Overlapping pair projectors on a graph of six sites and nine bonds

Each site has d states, and Pᵢⱼ projects two sites on the pair state (i,j) = Σₖ|kk⟩/√d. Enclose the lowest eigenvalue E₀ of
  (a) H = −2P₁₂ − 3P₁₃ − P₂₄ − P₃₄ − 2P₃₅ − 2P₃₆ − P₄₅ − P₄₆ − 3P₅₆, with d = 5
  (b) H = −P₁₂ − P₁₃ − P₂₄ − P₃₄ − P₃₅ − P₃₆ − P₄₅ − P₄₆ − P₅₆, with d = 3
  (c) H = −3P₁₂ − 4P₁₃ − 4P₂₄ − 3P₃₄ − 3P₃₅ − 3P₃₆ − 3P₄₅ − 3P₄₆ − 4P₅₆, with d = 3

Bounds, including intermediate ones, are rounded outwards (lower ones down, upper ones up). Percentages come from the rounded numbers as printed.

(a) Giving each term its own lowest eigenvalue, E₀ ≥ −16. Two projectors that share a site obey PP′P = P/d², so their ranges overlap by 1/d. Divide each bond's coupling into weights w for its two ends. Around one site, Σ wP is then at most the top eigenvalue of the Gram matrix with diagonal w and other entries √(ww′)/d. That matrix is diagonal plus rank one, so a number λ, no less than any w, is at least that eigenvalue if Σ w/(dλ − (d − 1)w) ≤ 1. Split −H into the left sides of
  P₁₂ + P₁₃ ≤ 1.2, as 1/2 + 1/2 = 1
  P₁₂ + P₂₄ ≤ 1.2, as 1/2 + 1/2 = 1
  2P₁₃ + P₃₄ + P₃₅ + P₃₆ ≤ 2.28, as 2/3.4 + 1/7.4 + 1/7.4 + 1/7.4 ≤ 0.9937
  P₃₅ + P₄₅ + (3/2)P₅₆ ≤ 1.73, as 1/4.65 + 1/4.65 + 1.5/2.65 ≤ 0.9962
  P₃₆ + P₄₆ + (3/2)P₅₆ ≤ 1.73, as 1/4.65 + 1/4.65 + 1.5/2.65 ≤ 0.9962
So E₀ ≥ −8.14.

For an upper bound, take 2a + b with a = (1,3)(2,4)(5,6), b = (1,2)(3,4)(5,6). Two such products, drawn together, form loops, and overlap by d^(loops − pairs). Pᵢⱼ multiplies that by 1 if i and j are an odd number of steps apart on a loop, by 1/d if an even number, and by 1/d² if on different loops. So
  ⟨a|H|a⟩ = −(7 + 9/25) = −184/25
  ⟨a|b⟩ = 1/5, ⟨a|H|b⟩ = −(1/5)(10 + 6/25) = −256/125
  ⟨b|H|b⟩ = −(6 + 10/25) = −32/5
and ⟨H⟩ = [4·(−184/25) + 4·(−256/125) − 32/5]/[4 + 4·(1/5) + 1] = −5504/725 ≤ −7.5917.

Hence −8.14 ≤ E₀ ≤ −7.5917, a gap of 7.9% of the trial energy's depth below the spectrum's mean (at −16/25).

(b) Term by term, E₀ ≥ −9. Split −H into the left sides of
  (1/2)P₁₂ + (1/2)P₁₃ ≤ 2/3, as 0.5/1 + 0.5/1 = 1
  (1/2)P₁₂ + (1/2)P₂₄ ≤ 2/3, as 0.5/1 + 0.5/1 = 1
  (1/2)P₁₃ + (1/2)P₃₄ + (1/2)P₃₅ + (1/2)P₃₆ ≤ 1, as 0.5/2 + 0.5/2 + 0.5/2 + 0.5/2 = 1
  (1/2)P₂₄ + (1/2)P₃₄ + (1/2)P₄₅ + (1/2)P₄₆ ≤ 1, as 0.5/2 + 0.5/2 + 0.5/2 + 0.5/2 = 1
  (1/2)P₃₅ + (1/2)P₄₅ + (1/2)P₅₆ ≤ 5/6, as 0.5/1.5 + 0.5/1.5 + 0.5/1.5 = 1
  (1/2)P₃₆ + (1/2)P₄₆ + (1/2)P₅₆ ≤ 5/6, as 0.5/1.5 + 0.5/1.5 + 0.5/1.5 = 1
So E₀ ≥ −5.

For an upper bound, take a + b + c with a = (1,2)(3,4)(5,6), b = (1,2)(3,5)(4,6), c = (1,2)(3,6)(4,5). So
  ⟨a|H|a⟩ = −(3 + 6/9) = −11/3
  ⟨a|b⟩ = 1/3, ⟨a|H|b⟩ = −(1/3)(5 + 2/3 + 2/9) = −53/27
  ⟨a|c⟩ = 1/3, ⟨a|H|c⟩ = −(1/3)(5 + 2/3 + 2/9) = −53/27
  ⟨b|H|b⟩ = −(3 + 6/9) = −11/3
  ⟨b|c⟩ = 1/3, ⟨b|H|c⟩ = −(1/3)(5 + 2/3 + 2/9) = −53/27
  ⟨c|H|c⟩ = −(3 + 6/9) = −11/3
and ⟨H⟩ = [−11/3 + 2·(−53/27) + 2·(−53/27) − 11/3 + 2·(−53/27) − 11/3]/[1 + 2·(1/3) + 2·(1/3) + 1 + 2·(1/3) + 1] = −41/9 ≤ −4.5555.

Hence −5 ≤ E₀ ≤ −4.5555, a gap of 13% of the trial energy's depth below the spectrum's mean (at −1). Numerically (uncertified) E₀ ≈ −4.7979, so the upper bound has 55% of the slack.

(c) Term by term, E₀ ≥ −30. Split −H into the left sides of
  (3/2)P₁₂ + (3/2)P₁₃ ≤ 2, as 1.5/3 + 1.5/3 = 1
  (3/2)P₁₂ + (3/2)P₂₄ ≤ 2, as 1.5/3 + 1.5/3 = 1
  (5/2)P₁₃ + (3/2)P₃₄ + (3/2)P₃₅ + (3/2)P₃₆ ≤ 3.62, as 2.5/5.86 + 1.5/7.86 + 1.5/7.86 + 1.5/7.86 ≤ 0.9992
  (5/2)P₂₄ + (3/2)P₃₄ + (3/2)P₄₅ + (3/2)P₄₆ ≤ 3.62, as 2.5/5.86 + 1.5/7.86 + 1.5/7.86 + 1.5/7.86 ≤ 0.9992
  (3/2)P₃₅ + (3/2)P₄₅ + 2P₅₆ ≤ 2.82, as 1.5/5.46 + 1.5/5.46 + 2/4.46 ≤ 0.9979
  (3/2)P₃₆ + (3/2)P₄₆ + 2P₅₆ ≤ 2.82, as 1.5/5.46 + 1.5/5.46 + 2/4.46 ≤ 0.9979
So E₀ ≥ −16.88.

For an upper bound, take 2a + b + c with a = (1,3)(2,4)(5,6), b = (1,2)(3,4)(5,6), c = (1,2)(3,5)(4,6). So
  ⟨a|H|a⟩ = −(12 + 18/9) = −14
  ⟨a|b⟩ = 1/3, ⟨a|H|b⟩ = −(1/3)(18 + 12/9) = −58/9
  ⟨a|c⟩ = 1/9, ⟨a|H|c⟩ = −(1/9)(24 + 6/3) = −26/9
  ⟨b|H|b⟩ = −(10 + 20/9) = −110/9
  ⟨b|c⟩ = 1/3, ⟨b|H|c⟩ = −(1/3)(16 + 6/3 + 8/9) = −170/27
  ⟨c|H|c⟩ = −(9 + 21/9) = −34/3
and ⟨H⟩ = [4·(−14) + 4·(−58/9) + 4·(−26/9) − 110/9 + 2·(−170/27) − 34/3]/[4 + 4·(1/3) + 4·(1/9) + 1 + 2·(1/3) + 1] = −46/3 ≤ −15.3333.

Hence −16.88 ≤ E₀ ≤ −15.3333, a gap of 13% of the trial energy's depth below the spectrum's mean (at −10/3). Numerically E₀ ≈ −16.1793, so the upper bound has 55% of the slack.